The spinless Salpeter equation for a particle of mass 1 in the exponential well

In the continuum in three dimensions (ħ = c = 1), H = √(p² + 1) + V(r), with V = −3e^(−0.05r). Bound the lowest level E for ℓ = 0, 1 and 2. Gaps are relative to the binding energy below 1.

Bounds are rounded outwards (lower ones down, upper ones up). Gaps and other percentages come from the printed numbers.

Two local substitutes for the root give lower bounds. One is Herbst's inequality, which in the sector ℓ is |p| ≥ C/r with C = 2Γ(ℓ/2 + 1)²/Γ(ℓ/2 + ½)². It's applied after √(p² + 1) ≥ s|p| + √(1 − s²) for any s in [0, 1]. The other uses that the square root is operator monotone: for any φ(r), 1 + p² ≥ M = 1 + φ′ + (2ℓ + 2)φ/r − φ², so H ≥ V + √M if M ≥ 0. From above, the root lies below each tangent (1 + p² + μ²)/(2μ), which gives a Schrödinger operator, and Ritz's method can take it exactly in momentum space. All bounds are proved in interval arithmetic. Brackets show the gap to the best bound on the other side.

For ℓ = 0, where the binding energy is about 2.52 (uncertified):
- With C = 2/π and s = 0.42, V + 0.42C/r ≥ −2.607, with its minimum at r ≈ 1.4, and the mass adds about 0.908, so E ≥ −1.70 (7.2%).
- φ = 0.385r e^(−0.2r) gives M = 1 + 1.155e^(−0.2r) − 0.077r e^(−0.2r) − 0.148225r²e^(−0.4r) and E ≥ −1.533 (0.52%), tightest at r ≈ 0 and 2.6.
- φ = 0.6r e^(−0.2r) − 0.414r/√(4 + r²) gives M = 1 + 1.8e^(−0.2r) − 0.12r e^(−0.2r) − 1.242/√(4 + r²) − 0.36r²e^(−0.4r) + 0.4968r²e^(−0.2r)/√(4 + r²) − 0.171396r²/(4 + r²) + 0.414r²/(4 + r²)^(3/2) and E ≥ −1.5280 (0.32%), tightest at r ≈ 0.54 and 3.0.
- The best φ solves a Klein–Gordon problem: a validated node count shows 1 + p² ≥ max(−1.521 − V, 0)², so E ≥ −1.5210 (0.047%).
- The nonrelativistic tangent μ = 1 adds 1 to the level of p²/2 + V, at most −2.50036, so E ≤ −1.5003 (0.82%).
- The tangent μ = 1.16 adds about 1.01103 to the level of p²/2.32 + V, at most −2.52337, so E ≤ −1.5123 (0.35%).
- The radial function e^(−0.65r) has ⟨V⟩ = −17576/6561 ≈ −2.67886 and ⟨p²⟩ = 0.4225, so Jensen's inequality would put its kinetic term below 1.19269. Its momentum density, ∝ p²/(p² + 0.4225)⁴, gives about 1.17320, so E ≤ −1.5056 (0.61%).
- Polynomials of 4, 6 and 8 terms times e^(−1.2r) give E ≤ −1.519772, −1.519811 and −1.519811 (2.7 s).
So −1.5210 ≤ E ≤ −1.519811, a gap of 0.047%. The last Ritz step gained under 0.1% of that.

For ℓ = 1, where the binding energy is about 2.32 (uncertified):
- With C = π/2 and s = 0.53, V + 0.53C/r ≥ −2.315, with its minimum at r ≈ 2.5, and the mass adds about 0.848, so E ≥ −1.47 (6.3%).
- φ = 0.4r e^(−0.2r) gives M = 1 + 2e^(−0.2r) − 0.08r e^(−0.2r) − 0.16r²e^(−0.4r) and E ≥ −1.348 (1.0%), tightest at r ≈ 3.5.
- φ = 0.17r e^(−0.2r) + r/(5 + r) gives M = 1 + 0.85e^(−0.2r) − 0.034r e^(−0.2r) + 5/(5 + r) − 0.0289r²e^(−0.4r) − 0.34r²e^(−0.2r)/(5 + r) − r/(5 + r)² − r²/(5 + r)² and E ≥ −1.3342 (0.42%), tightest at r ≈ 3.4.
- The best φ gives E ≥ −1.32543 (0.040%).
- The nonrelativistic tangent μ = 1 adds 1 to the level of p²/2 + V, at most −2.293619, so E ≤ −1.29361 (1.4%).
- The tangent μ = 1.23 adds about 1.021504 to the level of p²/2.46 + V, at most −2.337820, so E ≤ −1.31631 (0.39%).
- The radial function r e^(−0.75r) has ⟨V⟩ ≈ −2.5463556 and ⟨p²⟩ = 0.5625, so Jensen's inequality would put its kinetic term below 1.250000. Its momentum density, ∝ p⁴/(p² + 0.5625)⁶, gives about 1.2331165, so E ≤ −1.31323 (0.53%).
- Polynomials of 4, 6 and 8 terms times r e^(−1.5r) give E ≤ −1.3244478, −1.3244956 and −1.3244956 (2.8 s).
So −1.32543 ≤ E ≤ −1.3244956, a gap of 0.040%. The last Ritz step gained under 0.1% of that.

For ℓ = 2, where the binding energy is about 2.16 (uncertified):
- With C = 8/π and s = 0.6, V + 0.6C/r ≥ −2.082, with its minimum at r ≈ 3.5, and the mass adds about 0.800, so E ≥ −1.29 (5.9%).
- φ = r/(1 + r) gives M = 1 + 7/(1 + r) − r/(1 + r)² − r²/(1 + r)² and E ≥ −1.192 (1.4%), tightest at r ≈ 4.1.
- φ = 0.3r/(1 + r) + 15.28r/(100 + r²) gives M = 1 + 2.1/(1 + r) − 0.3r/(1 + r)² − 0.09r²/(1 + r)² + 106.96/(100 + r²) − 9.168r²/((1 + r)(100 + r²)) − 264.0384r²/(100 + r²)² and E ≥ −1.1646 (0.094%), tightest at r ≈ 2.6 and 5.0.
- The best φ gives E ≥ −1.16335 (0.036%).
- The nonrelativistic tangent μ = 1 adds 1 to the level of p²/2 + V, at most −2.120573, so E ≤ −1.12057 (2.0%).
- The tangent μ = 1.28 adds 1.030625 to the level of p²/2.56 + V, at most −2.184787, so E ≤ −1.15416 (0.43%).
- The radial function r² e^(−0.84r) has ⟨V⟩ ≈ −2.443225 and ⟨p²⟩ = 0.7056, so Jensen's inequality would put its kinetic term below 1.305987. Its momentum density, ∝ p⁶/(p² + 0.7056)⁸, gives about 1.289813, so E ≤ −1.15341 (0.46%).
- Polynomials of 4, 6 and 8 terms times r² e^(−1.5r) give E ≤ −1.1625479, −1.1625681 and −1.1625681 (2.9 s).
So −1.16335 ≤ E ≤ −1.1625681, a gap of 0.036%. The last Ritz step gained under 0.1% of that.

The step from ℓ = 0 to ℓ = 1 is therefore between 0.1943 and 0.1966.